Freezing one spin at a time: a lower bound for the dianion of 2-vinylnaphthalene in the Hubbard model

The neutral parent is C₁₂H₁₀, with the SMILES C=Cc1ccc2ccccc2c1. Its 12 carbons, numbered in that order, have one π orbital each, and the 13 bonds are 1–2–…–12, 3–12 and 6–11. The Hamiltonian is H = −Σ tᵢⱼhᵢⱼ + U Σ nᵢ↑nᵢ↓, where hᵢⱼ = Σσ (c†ᵢσ cⱼσ + h.c.) hops along a bond. The hopping tᵢⱼ is 1.1 on 1–2, 0.9 on 2–3, and 1 on the other bonds, with U = 4.

We bound E₀, the lowest energy of this finite lattice model with 14 π electrons, from below using only 12×12 matrices.

Bounds are rounded outwards (lower ones down, upper ones up), unless marked “about”. Gaps and percentages come from the printed numbers.

The Hückel levels are ±2.335, ±1.798, ±1.356, ±1.214, ±0.833 and ±0.573, so 14 free electrons close a shell below a gap of 0.260. Minimizing the one-body part and the interaction separately gives about −7.07. From above, the best determinant found, which breaks spin symmetry with |n↑ − n↓| up to 0.79, gives 0.417 and a Lanczos vector of spin 0 over 627,264 determinants gives E₀ ≤ −1.363, a correlation energy of 1.780.

Every multiplet has a state with seven electrons of each spin. Write H = H↑ + H↓, where H↑ has the up spins' one-body terms and half of the interaction. The down electrons don't move in H↑ (a Falicov–Kimball model), so its minimum is found by freezing them on seven atoms, raising those by 2, and filling the lowest seven levels. H↓ has the same minimum. There are 792 patterns, and all were bounded in interval arithmetic in 0.07 s. These are the lowest eight and the highest two. A bond is cut if just one of its ends holds a frozen electron.

frozen on | equivalent patterns | bonds cut | moving electrons there | energy ≥
{3, 5, 6, 7, 8, 9, 11} | 1 | 7 | 2.61 | −1.2254
{3, 5, 6, 7, 9, 10, 11} | 1 | 7 | 2.61 | −1.1980
{3, 4, 5, 6, 7, 9, 11} | 1 | 7 | 2.62 | −1.1917
{2, 4, 6, 7, 8, 9, 11} | 1 | 8 | 2.71 | −1.1884
{2, 3, 4, 6, 9, 11, 12} | 1 | 7 | 2.66 | −1.1814
{2, 3, 4, 6, 7, 9, 11} | 1 | 9 | 2.70 | −1.1750
{2, 3, 4, 5, 6, 8, 11} | 1 | 7 | 2.68 | −1.1696
{2, 4, 6, 7, 9, 10, 11} | 1 | 8 | 2.70 | −1.1695
{1, 2, 3, 4, 9, 10, 12} | 1 | 4 | 2.96 | −0.4747
{1, 2, 4, 5, 7, 8, 9} | 1 | 5 | 3.03 | −0.4335

With {3, 5, 6, 7, 8, 9, 11} frozen, the filled levels are −1.430, −1.057, −0.712, −0.300, 0.376, 0.833 and 1.063, and the next is 2.222. Before rounding, the filled levels add up to the table's first energy, so E₀ ≥ 2×(−1.2254) = −2.4508. That closes 81% of the distance from −7.07 to the upper bound and leaves 61% of the correlation energy.

Nothing yet makes the frozen and the moving electrons share one density, as the two spins do at Sᶻ = 0 in any multiplet. Adding Σ wᵢ(nᵢ↑ − nᵢ↓) to H↑ and subtracting it from H↓ leaves H unchanged, and keeps the halves mirror images. A moving electron now pays wᵢ and a frozen one −wᵢ. The table gives densities per spin and atom for the pattern above, each rounded on its own, and tuned values of w, with w₁ = 0.

atom | frozen | moving | trial state | w
1 | 0 | 0.99 | 0.55 | 0
2 | 0 | 0.90 | 0.55 | −0.07
3 | 1 | 0.27 | 0.60 | −0.1
4 | 0 | 0.83 | 0.56 | −0.05
5 | 1 | 0.27 | 0.60 | −0.04
6 | 1 | 0.52 | 0.56 | −0.1
7 | 1 | 0.38 | 0.60 | −0.03
8 | 1 | 0.52 | 0.59 | −0.05
9 | 1 | 0.34 | 0.57 | −0.07
10 | 0 | 0.83 | 0.63 | −0.01
11 | 1 | 0.32 | 0.57 | −0.1
12 | 0 | 0.85 | 0.62 | 0.01

lowest patterns now | bonds cut | filled levels' sum ≥ | Σw over the pattern | energy ≥
{1, 2, 3, 5, 8, 11, 12} | 7 | −1.4217 | −0.35 | −1.0717
{3, 5, 7, 8, 9, 10, 11} | 8 | −1.4708 | −0.4 | −1.0708
{3, 5, 7, 9, 10, 11, 12} | 8 | −1.4099 | −0.34 | −1.0699
{1, 2, 3, 6, 7, 8, 10} | 7 | −1.4281 | −0.36 | −1.0681
{2, 4, 7, 8, 9, 10, 11} | 7 | −1.4458 | −0.38 | −1.0658
{1, 2, 4, 5, 6, 9, 12} | 8 | −1.3832 | −0.32 | −1.0632

So E₀ ≥ 2×(−1.0717) = −2.1434, and the gap shrinks by 28%, to 44% of the correlation energy. For other U and electron numbers N the same steps give:

U | N | a lowest pattern at w = 0 | bonds cut | E₀ ≥ | with tuned w | E₀ ≤ (determinant)
−4 | 14 | {1, 2, 4, 6, 8, 10, 12} | 12 | −35.838 | −35.704 | −33.503
0.5 | 14 | {2, 3, 4, 6, 8, 9, 11} | 9 | −13.235 | −13.099 | −13.008
2 | 14 | {2, 4, 6, 7, 8, 9, 11} | 8 | −8.185 | −7.936 | −6.877
8 | 14 | {3, 5, 6, 7, 8, 9, 11} | 7 | 7.165 | 7.643 | 10.772
16 | 14 | {2, 3, 4, 6, 10, 11, 12} | 5 | 24.239 | 24.674 | 27.728
4 | 12 | {1, 3, 5, 7, 9, 11} | 13 | −8.619 | −8.619 | −6.051
4 | 16 | {3, 4, 6, 7, 8, 9, 10, 11} | 5 | 4.563 | 5.013 | 7.403